Contact forces on a line: energy bounds for AAB, AAC and AABC with masses 6 : 2 : 1

Particles on a continuous line, at zero total momentum, have H = Σpᵢ²/2mᵢ − Σgᵢⱼ δ(xᵢ − xⱼ), with ħ = 1, masses m_A = 6, m_B = 2 and m_C = 1, and couplings g_AA = 0, g_AB = 3, g_AC = 2 and g_BC = 2. Like particles are bosons. Bound the bottom E of the spectrum of AAB, AAC and AABC, and test its stability.

Bounds given as decimals are rounded outwards (lower ones down, upper ones up), and decimal values of ε down. Percentages come from the printed numbers.

Pairs. If the kinetic energy is shared out as Σaᵢⱼpᵢⱼ², with pᵢⱼ conjugate to xᵢ − xⱼ, each attractive pair contributes at least −g²/4a. With μ the reduced mass, the naive a = 1/[2μ(N − 1)], for N particles, drops the pairs' overall motion, and Hall and Post's a = (mᵢ + mⱼ)/(2μΣm) does not. Their optimized version also mixes spectators' momenta into each pᵢⱼ (particles are numbered alphabetically). Percentages are gaps to the best upper bound, relative to its size.
For AAB, the attractive pairs AB get a = 1/6 and E ≥ 2 × (−27/2) = −27 (79%), or a = 4/21 and E ≥ 2 × (−189/16) = −189/8 (56%). With p₁₃ = (p₁ − p₃)/2 − (3/62)p₂, the shares can be a = 0.2768, rounded down, and E ≥ −16.26 (7.6%).
For AAC, the attractive pairs AC get a = 7/24 and E ≥ 2 × (−24/7) = −48/7 (67%), or a = 49/156 and E ≥ 2 × (−156/49) = −312/49 (55%). With p₁₃ = (p₁ − p₃)/2 + (5/76)p₂, the shares can be a = 0.4418, rounded down, and E ≥ −4.527 (10%).
For AABC, the attractive pairs AB, AC and BC get a = (1/9, 7/36, 1/4) and E ≥ 2 × (−81/4) + 2 × (−36/7) − 4 = −767/14 (110%), or a = (8/45, 49/180, 3/20) and E ≥ 2 × (−405/32) + 2 × (−180/49) − 20/3 ≥ −39.33 (51%). With p₁₃ = (p₁ − p₃)/2 − (1/42)p₂ + (1/12)p₄, p₁₄ = (p₁ − p₄)/2 + (6/23)p₂ + (57/184)p₃ and p₃₄ = (p₃ − p₄)/2 + (25/99)(p₁ + p₂), the shares can be a = (0.25127, 0.24979, 0.25138), rounded down, and E ≥ −29.90 (15%).

Orderings. Cut space into the orderings of the particles, and split each contact's g into shares y and y′ for the two orderings that meet there. In one ordering, give the particles numbers u that step up by y from left to right. Completing the squares |∂ᵢΨ + 2mᵢuᵢΨ|², with Σmu shifted to 0, absorbs those shares and leaves the energy ε = −2[Σmu² − (Σmu)²/Σm], so E ≥ min ε. One choice is y = g/2. Another is Barta's, 2mᵢuᵢ = −∂ᵢ ln ψ for ψ = exp(−Σκᵢⱼ|xᵢ − xⱼ|) with κ = μg, and then ε is ψ's local energy. Mirror images are counted together.
For AAB, κ = 0 (AA) and 9/2 (AB).
ordering | ε for y = g/2 | 2mu from ψ | its ε
AAB | −54/7 | −9/2, −9/2, 9 | −189/8
ABA | −54 | −9/2, 0, 9/2 | −27/8
Halving is limited by ABA, where u = (0, 3/2, 3) and E ≥ −2[117/2 − 21²/14] = −54 (257%). Barta's choice is limited by AAB, and gives E ≥ −189/8 (56%).
For AAC, κ = 0 (AA) and 12/7 (AC).
ordering | ε for y = g/2 | 2mu from ψ | its ε
AAC | −24/13 | −12/7, −12/7, 24/7 | −312/49
ACA | −24 | −12/7, 0, 12/7 | −24/49
Halving is limited by ACA, where u = (0, 1, 2) and E ≥ −2[25 − 13²/13] = −24 (485%). Barta's choice is limited by AAC, and gives E ≥ −312/49 (55%).
For AABC, κ = 0 (AA), 9/2 (AB), 12/7 (AC) and 4/3 (BC).
ordering | ε for y = g/2 | 2mu from ψ | its ε
AABC | −262/15 | −87/14, −87/14, 23/3, 100/21 | −32.47
AACB | −44/3 | −87/14, −87/14, 44/21, 31/3 | −35.33
ABAC | −197/3 | −87/14, −4/3, 39/14, 100/21 | −15.65
ABCA | −1123/15 | −87/14, −4/3, 4/3, 87/14 | −7.77
ACAB | −137/3 | −87/14, −4/3, −39/14, 31/3 | −31.45
BAAC | −157/15 | −31/3, 39/14, 39/14, 100/21 | −39.33
Halving is limited by ABCA, where u = (0, 3/2, 5/2, 7/2) and E ≥ −2[337/4 − (53/2)²/15] = −1123/15 (188%). Barta's choice is limited by BAAC, and gives E ≥ −39.33 (51%).

Best shares. Maximizing min ε, with y + y′ ≥ g at each contact, is a convex problem, whose solution is rounded here. The last column compares its multipliers with the orderings' probabilities in the best one-term trial state, each rounded so that they add up to 1. For AAB:
ordering | y | ε | probability
AAB | 0, 2.18 | −16.30 | 0.726 / 0.612
ABA | 0.82, 0.82 | −16.14 | 0.274 / 0.388
So E ≥ −16.30, and with six decimals in y, E ≥ −16.26 (7.6%, 0.04 s).
For AAC:
ordering | y | ε | probability
AAC | 0, 1.57 | −4.551 | 0.783 / 0.659
ACA | 0.43, 0.43 | −4.438 | 0.217 / 0.341
So E ≥ −4.551, and with six decimals in y, E ≥ −4.526 (10%, 0.01 s).
For AABC:
ordering | y | ε | probability
AABC | 0, 2.14, 0.62 | −26.95 | 0.219 / 0.193
AACB | 0, 1.34, 1.38 | −27.06 | 0.111 / 0.094
ABAC | 0.68, 0.86, 1.82 | −26.91 | 0.202 / 0.244
ABCA | 0.88, 1, 0.18 | −26.96 | 0.083 / 0.131
ACAB | 0.18, 0.66, 2.12 | −27.04 | 0.119 / 0.118
BAAC | 2.32, 0, 1.82 | −27.10 | 0.266 / 0.220
So E ≥ −27.10, and with six decimals in y, E ≥ −27.00 (3.7%, 0.03 s).

Upper bounds. The state exp(−Σ c × gap between neighbours) is continuous if each rate c depends only on the two groups that the gap separates, and an ordering then has weight Π1/c, as does its mirror image.
For AAB, ψ has c = 9/2 (A|AB) and 9 (B|AA), and the weighted mean of its ε gives E ≤ −27/2. Rates (6.4, 8.1) give −14.83, and a sum of six such terms gives −15.11 (0.4 s).
For AAC, ψ has c = 12/7 (A|AC) and 24/7 (C|AA), and the weighted mean of its ε gives E ≤ −24/7. Rates (2.9, 3) give −4.002, and a sum of six such terms gives −4.105 (0.2 s).
For AABC, ψ has c = 87/14 (A|ABC), 31/3 (B|AAC), 100/21 (C|AAB), 87/7 (AA|BC) and 317/42 (AB|AC), and the weighted mean of its unrounded ε gives E ≤ −24.04. Rates (8.4, 9.3, 4.5, 12, 9.5) give −25.65, and a sum of six such terms gives −26.03 (0.8 s).

Result. The same method bounds the fragments, whose energies are the break-up thresholds. For AAB, −16.26 ≤ E ≤ −15.11. The thresholds obey E(AB) ≥ −27/4 and E(AA) ≥ 0, so AAB is stable by at least 8.3. For AAC, −4.526 ≤ E ≤ −4.105. The thresholds obey E(AC) ≥ −12/7 and E(AA) ≥ 0, so AAC is stable by at least 2.3. For AABC, −27.00 ≤ E ≤ −26.03. The thresholds obey E(AAB) ≥ −16.26, E(ABC) ≥ −12.12, E(AC) + E(AB) ≥ −8.47 and E(AAC) ≥ −4.53, and the rest are no lower than the last, so AABC is stable by at least 9.7.